Temple's inequality for a quadratic potential with a 1/r³ core in three dimensions

(a) A particle in three dimensions has H = −∇² + V with V = r²/20 + 2/r³ (ħ²/2m = 1). E₀ is its lowest energy with angular momentum ℓ = 1. Enclose E₀ from the mean and variance of H in simple states, with a proved bound on the next level.
(b) As in (a), with V = r²/20 + 4/r³.

Bounds are rounded outwards (lower ones down, upper ones up), ρ is rounded down, and energy variances are rounded up. Gaps and percentages come from the rounded numbers as printed.

(a) Writing ψ = rYf(r), with Y a spherical harmonic, makes f a radial function in 5 dimensions, with ∇²f = f″ + 4f′/r and weight r⁴.

Let E₁ be the next level in this sector. The isotonic potential V₀ = 49r²/1024 + 265/(256r²) has levels eₙ = (7/32)(4n + 45/8). Since
  r³(V − V₀ + 1/20) = 11r⁵/5120 + r³/20 − 265r/256 + 2 = r(r − 2)²(11r²/5120 + 11r/1280 + 97/1280) + (43/160)(r − 5/2)² + 7r/1280 + 41/128 ≥ 0
min–max gives E₁ ≥ 539/256 − 1/20 = 2631/1280.

If E₁ ≥ ρ, then (H − E₀)(H − ρ) ≥ 0, so a state of mean energy η < ρ and variance σ² gives Temple's bounds η − σ²/(ρ − η) ≤ E₀ ≤ η. Take ρ = 41/20.

For f = φ = r^(5/2) e^(−3r/2), (H + 9/4)f = (r²/20 + 27/(2r) − 55/(4r²) + 2/r³)φ. Averaging over the normalized φ², ⟨rⁿ⁺¹⟩/⟨rⁿ⟩ = (n + 10)/3, so ⟨1/r⁶⟩ = 27/2240, ⟨1/r⁵⟩ = 9/560, ⟨1/r⁴⟩ = 3/112, ⟨1/r³⟩ = 3/56, ⟨1/r²⟩ = 1/8, ⟨1/r⟩ = 1/3, ⟨r⟩ = 10/3, ⟨r²⟩ = 110/9 and ⟨r⁴⟩ = 5720/27. Then
  (f, (H + 9/4)f) = ⟨r²/20 + 27/(2r) − 55/(4r²) + 2/r³⟩ = 11/18 + 9/2 − 55/32 + 3/28 = 7055/2016
  ‖(H + 9/4)f‖² = ⟨r⁴/400 + 27r/20 − 11/8 + 1/(5r) + 729/(4r²) − 1485/(4r³) + 3889/(16r⁴) − 55/r⁵ + 4/r⁶⟩ = 143/270 + 9/2 − 11/8 + 1/15 + 729/32 − 4455/224 + 11667/1792 − 99/112 + 27/560 = 594593/48384
so η = −9/4 + 7055/2016 = 2519/2016 and σ² = 594593/48384 − (7055/2016)² < 0.0426. Thus E₀ ≥ 2519/2016 − 0.0426/(41/20 − 2519/2016) > 1.196.

For f = (1 + r/2)φ with φ = r² e^(−3r/2), (H − 1)f = (r³/40 + r²/20 − 13r/8 + 17/4 + 3/r − 9/r² + 2/r³)φ. Averaging over the normalized φ², ⟨rⁿ⁺¹⟩/⟨rⁿ⟩ = (n + 9)/3, so ⟨1/r⁶⟩ = 81/2240, ⟨1/r⁵⟩ = 81/2240, ⟨1/r⁴⟩ = 27/560, ⟨1/r³⟩ = 9/112, ⟨1/r²⟩ = 9/56, ⟨1/r⟩ = 3/8, ⟨r⟩ = 3, ⟨r²⟩ = 10, ⟨r³⟩ = 110/3, ⟨r⁴⟩ = 440/3, ⟨r⁵⟩ = 5720/9 and ⟨r⁶⟩ = 80080/27. Then
  ‖f‖² = ⟨r²/4 + r + 1⟩ = 5/2 + 3 + 1 = 13/2
  (f, (H − 1)f) = ⟨r⁴/80 + r³/20 − 61r²/80 + r/2 + 23/4 − 3/(2r) − 8/r² + 2/r³⟩ = 11/6 + 11/6 − 61/8 + 3/2 + 23/4 − 9/16 − 9/7 + 9/56 = 77/48
  ‖(H − 1)f‖² = ⟨r⁶/1600 + r⁵/400 − 63r⁴/800 + r³/20 + 1029r²/320 − 1117r/80 + 601/80 + 1099/(20r) − 74/r² − 37/r³ + 93/r⁴ − 36/r⁵ + 4/r⁶⟩ = 1001/540 + 143/90 − 231/20 + 11/6 + 1029/32 − 3351/80 + 601/80 + 3297/160 − 333/28 − 333/112 + 2511/560 − 729/560 + 81/560 = 8681/15120
so η = 1 + (77/48)/(13/2) = 389/312 and σ² = (8681/15120)/(13/2) − (77/312)² < 0.0275. Thus E₀ ≥ 389/312 − 0.0275/(41/20 − 389/312) > 1.212.

So 1.212 ≤ E₀ ≤ 1.247, a gap of 4.3% of the height above the bottom of the well (0.809). Numerically (uncertified) E₀ ≈ 1.2378. On the same scale the lower bounds 1.196 and 1.212 miss it by 5.2% and 3.2%, and the upper bounds 1.250 and 1.247 by 1.5% and 1.1%. With the numerical E₁ ≈ 2.156 for ρ, the last state would give about 1.2165 (uncertified).

(b) The isotonic potential V₀ = 49r²/1024 + 7/(4r²) has levels eₙ = (7/32)(4n + 6). Since
  r³(V − V₀ + 1/16) = 11r⁵/5120 + r³/16 − 7r/4 + 4 = (r − 8/3)²(11r³/5120 + 11r²/960 + 13r/120 + 67/135) + 41r/324 + 572/1215 ≥ 0
min–max gives E₁ ≥ 35/16 − 1/16 = 17/8.

Take ρ = 17/8.

For f = φ = r³ e^(−3r/2), (H + 9/4)f = (r²/20 + 15/r − 18/r² + 4/r³)φ. Averaging over the normalized φ², ⟨rⁿ⁺¹⟩/⟨rⁿ⟩ = (n + 11)/3, so ⟨1/r⁶⟩ = 27/5600, ⟨1/r⁵⟩ = 9/1120, ⟨1/r⁴⟩ = 9/560, ⟨1/r³⟩ = 3/80, ⟨1/r²⟩ = 1/10, ⟨1/r⟩ = 3/10, ⟨r⟩ = 11/3, ⟨r²⟩ = 44/3 and ⟨r⁴⟩ = 8008/27. Then
  (f, (H + 9/4)f) = ⟨r²/20 + 15/r − 18/r² + 4/r³⟩ = 11/15 + 9/2 − 9/5 + 3/20 = 43/12
  ‖(H + 9/4)f‖² = ⟨r⁴/400 + 3r/2 − 9/5 + 2/(5r) + 225/r² − 540/r³ + 444/r⁴ − 144/r⁵ + 16/r⁶⟩ = 1001/1350 + 11/2 − 9/5 + 3/25 + 45/2 − 81/4 + 999/140 − 81/70 + 27/350 = 24319/1890
so η = −9/4 + 43/12 = 4/3 and σ² = 24319/1890 − (43/12)² = 407/15120. Thus E₀ ≥ 4/3 − (407/15120)/(17/8 − 4/3) = 15553/11970 > 1.299.

So 1.299 ≤ E₀ ≤ 1.334, a gap of 4.6% of the height above the bottom of the well (0.759). Numerically (uncertified) E₀ ≈ 1.3241. On the same scale the lower bound misses it by 3.3%, and the upper by 1.3%. With the numerical E₁ ≈ 2.252 for ρ, this state would give about 1.3040 (uncertified).